A parabolic quantum dot with Rashba coupling in a magnetic field

An electron in the continuum plane has H = ½π² + 18r² + (σ_xπ_y − σ_yπ_x) − 0.1σ_z, with π = p + 1.75(−y, x) for a field B = 3.5, Pauli matrices σ and ħ = m = e = 1. Enclose E, the lowest level with J = L_z + σ_z/2 = 1/2.

Bounds, including intermediate ones, are rounded outwards (lower ones down, upper ones up). Relative gaps and percentages come from the printed numbers.

The Fock–Darwin frequencies are Ω = √(36 + 3.0625) = 6.25 and Ω ± B/2 = 8 and 4.5. With n₊ and n₋ circular quanta, L_z = n₊ − n₋ and the energy is 6.25 + 8n₊ + 4.5n₋ − 0.1σ_z. The coupling raises n₊ while turning ↑ to ↓, with the squared element (1·8)²(n₊ + 1)/6.25 = 10.24(n₊ + 1), and raises n₋ while turning ↓ to ↑, with 3.24(n₋ + 1). The sector is a chain with energies aᵢ and bonds bᵢ from i to i + 1:
i | n₊, n₋, spin | aᵢ | bᵢ²
0 | 0, 0, ↑ | 6.15 | 10.24
1 | 1, 0, ↓ | 14.35 | 3.24
2 | 1, 1, ↑ | 18.65 | 20.48
3 | 2, 1, ↓ | 26.85 | 6.48
4 | 2, 2, ↑ | 31.15 | 30.72
5 | 3, 2, ↓ | 39.35 | 9.72
6 | 3, 3, ↑ | 43.65 | 40.96
7 | 4, 3, ↓ | 51.85 | 12.96

Read as a gauge field, the coupling costs 1, and the diamagnetic inequality gives H ≥ 6 − 1 − 0.1 = 4.9. Completing a square on each mode instead leaves 6.25 − 0.1 − 1.28 for ↑ and 6.25 + 0.1 − 0.72 for ↓, so H ≥ 4.87.

Cutting the chain gives upper bounds. For lower bounds, Cauchy–Schwarz trades each bond b of the tail for shifts −w and −b²/w of its two sites. If the tail then stays above ε, there are at most as many levels below ε as negative pivots dᵢ = aᵢ − ε − bᵢ²/dᵢ₊₁.

Keep 3 sites, with w alternating between 0.95 and 0.26 from b₂ on. Site 3 becomes 26.85 − 0.26 − 20.48/0.95 ≥ 5.0321, and site 4 becomes 31.15 − 0.95 − 6.48/0.26 ≥ 5.2769. Every two sites these rise by 1.7 and 0.038. At ε = 5.0213:
  d₂ = 13.6287 − 0.95 ≈ 12.6787
  d₁ = 9.3287 − 3.24/12.6787 ≈ 9.073153
  d₀ = 1.1287 − 10.24/9.073153 ≈ 0.000096
With no negative pivots, E ≥ 5.0213. The plain cut at ε = 5.0234 has
  d₂ = 13.6266
  d₁ = 9.3266 − 3.24/13.6266 ≈ 9.08883
  d₀ = 1.1266 − 10.24/9.08883 ≈ −0.000058
With one negative pivot, E ≤ 5.0234.

Keep 6 sites, with w alternating between 0.26 and 0.88 from b₅ on. Site 6 becomes 43.65 − 0.88 − 9.72/0.26 ≥ 5.3853846153, and site 7 becomes 51.85 − 0.26 − 40.96/0.88 ≥ 5.0445454545. Every two sites these rise by 0.038 and 0.86. At ε = 5.0213862632:
  d₅ = 34.3286137368 − 0.26 ≈ 34.06861
  d₄ = 26.1286137368 − 30.72/34.06861 ≈ 25.226904
  d₃ = 21.8286137368 − 6.48/25.226904 ≈ 21.57174512
  d₂ = 13.6286137368 − 20.48/21.57174512 ≈ 12.679223695
  d₁ = 9.3286137368 − 3.24/12.679223695 ≈ 9.07307758743
  d₀ = 1.1286137368 − 10.24/9.07307758743 ≈ 0.000000000025
With no negative pivots, E ≥ 5.0213862632. The plain cut at ε = 5.0213862701 has
  d₅ = 34.3286137299
  d₄ = 26.1286137299 − 30.72/34.3286137 ≈ 25.23373343
  d₃ = 21.8286137299 − 6.48/25.23373343 ≈ 21.571814631
  d₂ = 13.6286137299 − 20.48/21.571814631 ≈ 12.6792267474
  d₁ = 9.3286137299 − 3.24/12.6792267474 ≈ 9.07307764205
  d₀ = 1.1286137299 − 10.24/9.07307764205 ≈ −0.000000000081
With one negative pivot, E ≤ 5.0213862701.

In exact arithmetic, with gaps relative to the oscillator energy 6.25:
sites | first w | lower | upper | relative gap | seconds
1 | 1.2 | 4.9 | 6.2 | 0.21 | 0.03
2 | 0.26 | 5.020 | 5.050 | 0.0048 | 0.04
3 | 0.95 | 5.0213 | 5.0234 | 3.4e-4 | 0.04
4 | 0.26 | 5.021385 | 5.021412 | 4.3e-6 | 0.04
5 | 0.91 | 5.02138625 | 5.02138714 | 1.4e-7 | 0.05
6 | 0.26 | 5.0213862632 | 5.0213862701 | 1.1e-9 | 0.05

The eigenstate's weights on sites 0 to 5 are about 0.8873, 0.1104, 0.0022, 9.8e-5, 1.0e-6 and 2.6e-8 (uncertified). They give ⟨σ_z⟩ ≈ 0.779. Second-order perturbation theory from site 0 gives 6.15 − 10.24/8.2 ≈ 4.901, which is below the best lower bound by 1.9% of 6.25.

The lowest level at six values of J:
J | without the coupling | lower | upper
3/2 | 14.15 | 12.10237 | 12.10238
1/2 | 6.15 | 5.02138 | 5.02139
−1/2 | 6.35 | 5.59020 | 5.59021
−3/2 | 10.85 | 9.51705 | 9.51706
−5/2 | 15.35 | 13.53650 | 13.53651
−7/2 | 19.85 | 17.61414 | 17.61415
Of these, J = 1/2 is the lowest. Any other J has n₊ ≥ 2 or n₋ ≥ 4, so its quanta carry at least 16. Completing squares with a share 0.3 of that energy absorbs the coupling, and leaves at least 6.25 + 0.7·16 + min(−0.1 − 1.28/0.3, 0.1 − 0.72/0.3) ≥ 13.083, so J = 1/2 is the ground state.